The second gap of the optical superlattice −3 cos 4x + 1.5 cos 6x + 2 cos 8x

An atom on the infinite line has H = −d²/dx² + V with V = −3 cos 4x + 1.5 cos 6x + 2 cos 8x, of period π, in recoil units. Bound the gap between bands 2 and 3.

Bounds are rounded outwards (lower ones down, upper ones up). Percentages, and bounds on the gap for this V, come from the printed numbers.

V is even, so by Floquet theory gap n lies between the levels aₙ and bₙ that grow out of cos nx and sin nx. Here they are a₂ and b₂, of period π. Subdividing the period proves V ≥ v = −3.16, against −6.5 from the amplitudes alone.

a₂ is the second level among 1, cos 2x, cos 4x, …, where
V × 1 = −3 cos 4x + 1.5 cos 6x + 2 cos 8x
V cos 2x = −1.5 cos 2x + 0.75 cos 4x − 0.5 cos 6x + 0.75 cos 8x + cos 10x
V cos 4x = −1.5 + 0.75 cos 2x + cos 4x − 1.5 cos 8x + 0.75 cos 10x + cos 12x
Twice the mean of f(H − E)g, for f and g up to cos 4x, is the matrix

  [−2E, 0, −3]
  [0, 2.5 − E, 0.75]
  [−3, 0.75, 17 − E]

At E = 2.466 its pivots in Gaussian elimination (exact in sign) are −4.93, 0.0340 and −0.185. As two are negative, min–max gives a₂ < 2.466. On the omitted waves H − E ≥ q² + v − E, where q ≥ 6 is the wave number. So the Schur complement is at least the matrix minus Σ uuᵀ/(q² + v − E), with u each wave's column of couplings. For the lower bound take E = 2.435:

omitted | u | denominator
cos 6x | (1.5, −0.5, 0) | 36 − 3.16 − 2.435 = 30.405
cos 8x | (2, 0.75, −1.5) | 64 − 3.16 − 2.435 = 58.405
cos 10x | (0, 1, 0.75) | 100 − 3.16 − 2.435 = 94.405
cos 12x | (0, 0, 1) | 144 − 3.16 − 2.435 = 138.405

The entries that change are
(1, 1): −4.87 − 2.25/30.405 − 4/58.405 ≈ −5.012488
(1, 2): 0 + 0.75/30.405 − 1.5/58.405 ≈ −0.001016
(1, 3): −3 + 3/58.405 ≈ −2.948635
(2, 2): 0.065 − 0.25/30.405 − 0.5625/58.405 − 1/94.405 ≈ 0.036554
(2, 3): 0.75 + 1.125/58.405 − 0.75/94.405 ≈ 0.761318
(3, 3): 14.565 − 2.25/58.405 − 0.5625/94.405 − 1/138.405 ≈ 14.513292

The pivots become −5.01, 0.0366 and 0.367. As only one is negative, a₂ ≥ 2.435.

b₂ is the lowest level among sin 2x, sin 4x, sin 6x, …, where
V sin 2x = 1.5 sin 2x − 0.75 sin 4x − 2.5 sin 6x + 0.75 sin 8x + sin 10x
V sin 4x = −0.75 sin 2x − sin 4x − 1.5 sin 8x + 0.75 sin 10x + sin 12x
V sin 6x = −2.5 sin 2x − 1.5 sin 10x + 0.75 sin 12x + sin 14x
Up to sin 6x the matrix is

  [5.5 − E, −0.75, −2.5]
  [−0.75, 15 − E, 0]
  [−2.5, 0, 36 − E]

At E = 5.24 its pivots are 0.260, 7.60 and −0.125. As one is negative, b₂ < 5.24. For the lower bound take E = 5.222:

omitted | u | denominator
sin 8x | (0.75, −1.5, 0) | 64 − 3.16 − 5.222 = 55.618
sin 10x | (1, 0.75, −1.5) | 100 − 3.16 − 5.222 = 91.618
sin 12x | (0, 1, 0.75) | 144 − 3.16 − 5.222 = 135.618
sin 14x | (0, 0, 1) | 196 − 3.16 − 5.222 = 187.618

The entries that change are
(1, 1): 0.278 − 0.5625/55.618 − 1/91.618 ≈ 0.2569715
(1, 2): −0.75 + 1.125/55.618 − 0.75/91.618 ≈ −0.7379589
(1, 3): −2.5 + 1.5/91.618 ≈ −2.4836277
(2, 2): 9.778 − 2.25/55.618 − 0.5625/91.618 − 1/135.618 ≈ 9.7240322
(2, 3): 0 + 1.125/91.618 − 0.75/135.618 ≈ 0.0067490
(3, 3): 30.778 − 2.25/91.618 − 0.5625/135.618 − 1/187.618 ≈ 30.7439638

The pivots become 0.257, 7.60 and 0.0631. As none is negative, b₂ ≥ 5.222.

So 2.756 ≤ b₂ − a₂ ≤ 2.805. With other numbers of waves in each sector:

waves | a₂ | b₂ | uncertainty/gap | time
2 | [2.425, 2.501] | [5.19, 5.45] | 12% | 6 ms
3 | [2.435, 2.466] | [5.222, 5.240] | 1.8% | 2 ms
4 | [2.436, 2.460] | [5.2227, 5.2324] | 1.2% | 2 ms
5 | [2.4375, 2.4470] | [5.22306, 5.22328] | 0.35% | 4 ms
6 | [2.4378639, 2.4378694] | [5.223070, 5.223113] | 0.0017% | 4 ms
7 | [2.4378639, 2.4378677] | [5.2230713, 5.2230728] | 0.00019% | 3 ms

The gap therefore lies in [2.7852036, 2.7852089].

Perturbatively, a₂ − b₂ is about twice the amplitude for scattering from wave number −2 to 2. Keeping only forward steps:
−2 → 2: −1.5
Twice that is about −3.00, which is 1.08 times the true value.

Changing one amplitude:

amplitude of cos 8x | a₂ − b₂
−2 | [−3.17, −3.16]
0 | [−2.98, −2.97]
1 | [−2.89, −2.88]
2 | [−2.79, −2.78]
4 | [−2.60, −2.59]
6 | [−2.40, −2.39]